Density-matrix bounds for the vinylamine radical cation (H₂CCHNH₂⁺) as the C1–C2 bond stretches, (7e, 7o)

The model geometry is planar Cs, with these bond lengths in Å: C1–C2 1.41; C2–N 1.31; C1–H1 1.09; C1–H2 1.09; C2–H3 1.09; N–H4 1.02; N–H5 1.02. Angles: N–C2–C1 123°, H3–C2–C1 120°, H1–C1–C2 122°, H2–C1–C2 120°, H4–N–C2 121°, H5–N–C2 122°. Dihedrals: N–C2–C1–H1 0°, H4–N–C2–C1 180°. From there C1–C2 is set to r = 1.2, 1.41, 1.7, 2, 2.4, 2.8 and 3.5 Å, the pieces moving rigidly. At each point H is the Coulomb Hamiltonian of 7 electrons in the 7 natural orbitals of a ²A″ CASSCF/cc-pVDZ solution, with 8 inner orbitals (8 a′) kept full. This finite model is defined by its integrals in double precision, and its lower bounds say nothing about the continuum.

Orbitals at 1.41 Å (Cs labels; main atomic weights):
1 (a′): σ(C1–C2, C2–H3); C2 2s 32%, C1 2p 28%, C2 2p 20%
2 (a′): σ(C1–C2, C2–H3); C2 2p 54%, H3 1s 28%
3 (a″): π(C2–N); N 2p 56%, C2 2p 37%
4 (a″): mixed π; C1 2p 66%, N 2p 26%
5 (a″): π*(C1–C2, C2–N); C2 2p 54%, C1 2p 25%
6 (a′): σ*(C1–C2, C2–H3); H3 1s 37%, C2 2s 32%
7 (a′): σ*(C1–C2, C2–H3); C2 2p 39%, C1 2p 19%, H3 1s 19%

E(r) is H's lowest doublet eigenvalue, in millihartree (mEh) from −132.822 hartree. The correlation energy will mean its depth below Φ, the high-spin determinant of these orbitals with most weight in that state. How do the lower bounds hold up along this path, and what do they prove about its shape?

Energy bounds are rounded outwards (lower ones down, upper ones up). The gaps and percentages that follow come from the printed numbers.

⟨H⟩ is linear in the one- and two-electron density matrices (the moments), so its minimum under conditions that every state obeys is a lower bound, here certified in interval arithmetic. The minimizing moments are called the optimum. With annihilators a, occupations n = a†a and their total N, ⟨B†B⟩ ≥ 0 for any linear combination B of monomials aa (D), a†a† (Q) or a†a (G). For aaa (T1) or a†aa (T2), the three-electron terms cancel in ⟨B†B + BB†⟩ ≥ 0. With S_z = S = 1/2, the sum rules are ⟨X(N↑ − 4)⟩ = ⟨X(N↓ − 3)⟩ = ⟨XS₊⟩ = 0 for X = 1 or a†a.

Full CI gives the trial state Ψ (²A″), which is numerically exact, so the gaps below are the lower bounds' own slack.
r | natural occupations | weight of Φ | correlation energy | E ≤
1.2 Å | 1.99 1.98 1.95 1.00 0.05 0.02 0.01 | 0.95 | 69.5 | −16.671
1.41 Å | 1.98 1.98 1.94 1.00 0.06 0.02 0.02 | 0.94 | 74.7 | −74.864
1.7 Å | 1.98 1.96 1.94 1.00 0.06 0.04 0.02 | 0.93 | 79.6 | −44.197
2 Å | 1.98 1.93 1.92 1.00 0.08 0.07 0.02 | 0.91 | 89.5 | 11.755
2.4 Å | 1.98 1.93 1.80 1.00 0.20 0.07 0.02 | 0.84 | 111 | 71.271
2.8 Å | 1.98 1.92 1.58 1.00 0.42 0.08 0.02 | 0.70 | 149 | 105.330
3.5 Å | 1.98 1.92 1.21 1.00 0.79 0.08 0.02 | 0.47 | 234 | 124.086
At 3.5 Å, Φ is a poor reference. It may lie well above the Hartree–Fock determinant, which would make the relative gaps there look smaller.

Lower bounds, with each gap as a share of the correlation energy:
r | DQ | DQG | DQG+T1 | DQG+T1+T2
1.2 Å | −164.4 (213%) | −22.46 (8.3%) | −17.819 (1.7%) | −16.757 (0.12%)
1.41 Å | −249.8 (234%) | −81.50 (8.9%) | −76.244 (1.8%) | −74.993 (0.17%)
1.7 Å | −274 (289%) | −51.72 (9.5%) | −45.930 (2.2%) | −44.386 (0.24%)
2 Å | −311 (361%) | 3.50 (9.2%) | 9.73 (2.3%) | 11.536 (0.24%)
2.4 Å | −373 (400%) | 62.28 (8.1%) | 69.06 (2.0%) | 71.025 (0.22%)
2.8 Å | −432 (361%) | 95.99 (6.3%) | 103.338 (1.3%) | 105.095 (0.16%)
3.5 Å | −512 (272%) | 115.34 (3.7%) | 122.795 (0.55%) | 123.938 (0.063%)
mean seconds | 0.3 | 0.4 | 0.9 | 6.8

Next is the DQG optimum, uncertified. An eigenvalue is the least value of a condition's mean square over B with coefficients of norm 1 (– if above −10⁻⁵).
r | DQG gap | largest difference from Ψ's occupations | T1 eigenvalue | T2 eigenvalue | gap closed by T1
1.2 Å | 5.789 | 0.0046 | −0.0038 | −0.0068 | 80%
1.41 Å | 6.636 | 0.0062 | −0.0049 | −0.0081 | 79%
1.7 Å | 7.523 | 0.0086 | −0.0061 | −0.010 | 77%
2 Å | 8.255 | 0.0093 | −0.0078 | −0.013 | 75%
2.4 Å | 8.991 | 0.012 | −0.014 | −0.019 | 75%
2.8 Å | 9.34 | 0.015 | −0.018 | −0.025 | 79%
3.5 Å | 8.746 | 0.025 | −0.020 | −0.029 | 85%

At 1.41 Å, Ψ has the leading weights |2221000⟩ 0.941, |2211100⟩ 0.021, |2201200⟩ 0.012 (digits are occupations of that point's natural orbitals, in order). The DQG optimum violates T1, for example on orbitals 2 [σ(C1–C2, C2–H3)] and 6, 7 [σ*(C1–C2, C2–H3)]. For B = a₇↓a₆↓a₂↓ (braces are anticommutators), {B†, B} = n₂↓n₆↓n₇↓ + (1−n₂↓)(1−n₆↓)(1−n₇↓) = 1 − n₂↓ − n₆↓ − n₇↓ + n₂↓n₆↓ + n₂↓n₇↓ + n₆↓n₇↓ has the mean 0.0005 in Ψ, but −0.0016 in that optimum. Alone, this inequality gives E ≥ −81.46, closing 0.6% of the gap.

That optimum also violates T2, for example on orbitals 1 [σ(C1–C2, C2–H3)], 3 [π(C2–N)], 4 [mixed π] and 6 [σ*(C1–C2, C2–H3)]. Take B₁ = a†₁↑a₄↑a₃↓ and B₂ = a†₆↓a₄↓a₃↓.
rounded mean of | Ψ | DQG
{B₁†, B₁} = (1−n₁↑)n₃↓n₄↑ + n₁↑(1−n₃↓)(1−n₄↑) = n₁↑ − n₁↑n₃↓ − n₁↑n₄↑ + n₃↓n₄↑ | 0.0200 | 0.0168
{B₂†, B₂} = n₃↓n₄↓(1−n₆↓) + (1−n₃↓)(1−n₄↓)n₆↓ | 0.0013 | 0.0003
{B₁†, B₂} = [n₃↓ + (1−n₃↓)]a†₄↑a†₆↓a₄↓a₁↑ = a†₄↑a†₆↓a₄↓a₁↑ | 0.0027 | 0.0049
In the last column the cross term's size exceeds the Cauchy–Schwarz limit √(0.0168×0.0003) = 0.0022. For B = B₁ − 3B₂, ⟨B†B + BB†⟩ = 0.0168 + 9×0.0003 − 6×0.0049 = −0.0099, against 0.0155 in Ψ. Alone, this 2×2 block gains next to nothing.

At 2.8 Å, where the DQG gap is largest in mEh, Ψ has the leading weights |2221000⟩ 0.703, |2201200⟩ 0.149, |2211100⟩ 0.096. The DQG optimum violates T1, for example on orbitals 2 [π(C2–N)] and 4 [C1 2pπ]. For B = a₄↓a₄↑a₂↑, {B†, B} = n₂↑n₄↑n₄↓ + (1−n₂↑)(1−n₄↑)(1−n₄↓) = 1 − n₂↑ − n₄↑ − n₄↓ + n₂↑n₄↑ + n₂↑n₄↓ + n₄↑n₄↓ has the rounded mean 0.000 in Ψ, but −0.016 in that optimum. Alone, this inequality gives E ≥ 96.19, closing 2.1% of the gap.

That optimum also violates T2, for example on orbitals 4 [C1 2pπ] and 6 [π*(C2–N)]. For B = a†₆↓a₄↓a₄↑, {B†, B} = n₄↑n₄↓(1−n₆↓) + (1−n₄↑)(1−n₄↓)n₆↓ = n₆↓ + n₄↑n₄↓ − n₄↑n₆↓ − n₄↓n₆↓ has the rounded mean 0.000 in Ψ, but −0.015 in that optimum. Alone, this inequality gives E ≥ 96.18, closing 2.0% of the gap.

At 3.5 Å, Ψ has the leading weights |2221000⟩ 0.467, |2201200⟩ 0.267, |2211100⟩ 0.210. The DQG optimum violates T2, for example on orbitals 4 [C1 2pπ] and 6 [π*(C2–N)]. For B = a†₆↓a₄↓a₄↑, {B†, B} = n₄↑n₄↓(1−n₆↓) + (1−n₄↑)(1−n₄↓)n₆↓ = n₆↓ + n₄↑n₄↓ − n₄↑n₆↓ − n₄↓n₆↓ has the rounded mean 0.000 in Ψ, but −0.020 in that optimum. Alone, this inequality, the better of two tried, gives E ≥ 115.56, closing 2.5% of the gap.

One point's lower bound and another's upper bound enclose E(3.5 Å) − E(1.41 Å), which the trial energies put at 198.95.
conditions | at least | at most | width over that
DQG | 115.34 − (−74.864) = 190.204 | 124.086 − (−81.50) = 205.586 | 7.7%
DQG+T1 | 122.795 − (−74.864) = 197.659 | 124.086 − (−76.244) = 200.33 | 1.3%
DQG+T1+T2 | 123.938 − (−74.864) = 198.802 | 124.086 − (−74.993) = 199.079 | 0.14%
DQG proves that 1.41 Å is the lowest of these points in this orbital space, whereas DQ cannot rule out 1.2 Å, 1.7 Å, 2 Å, 2.4 Å, 2.8 Å or 3.5 Å.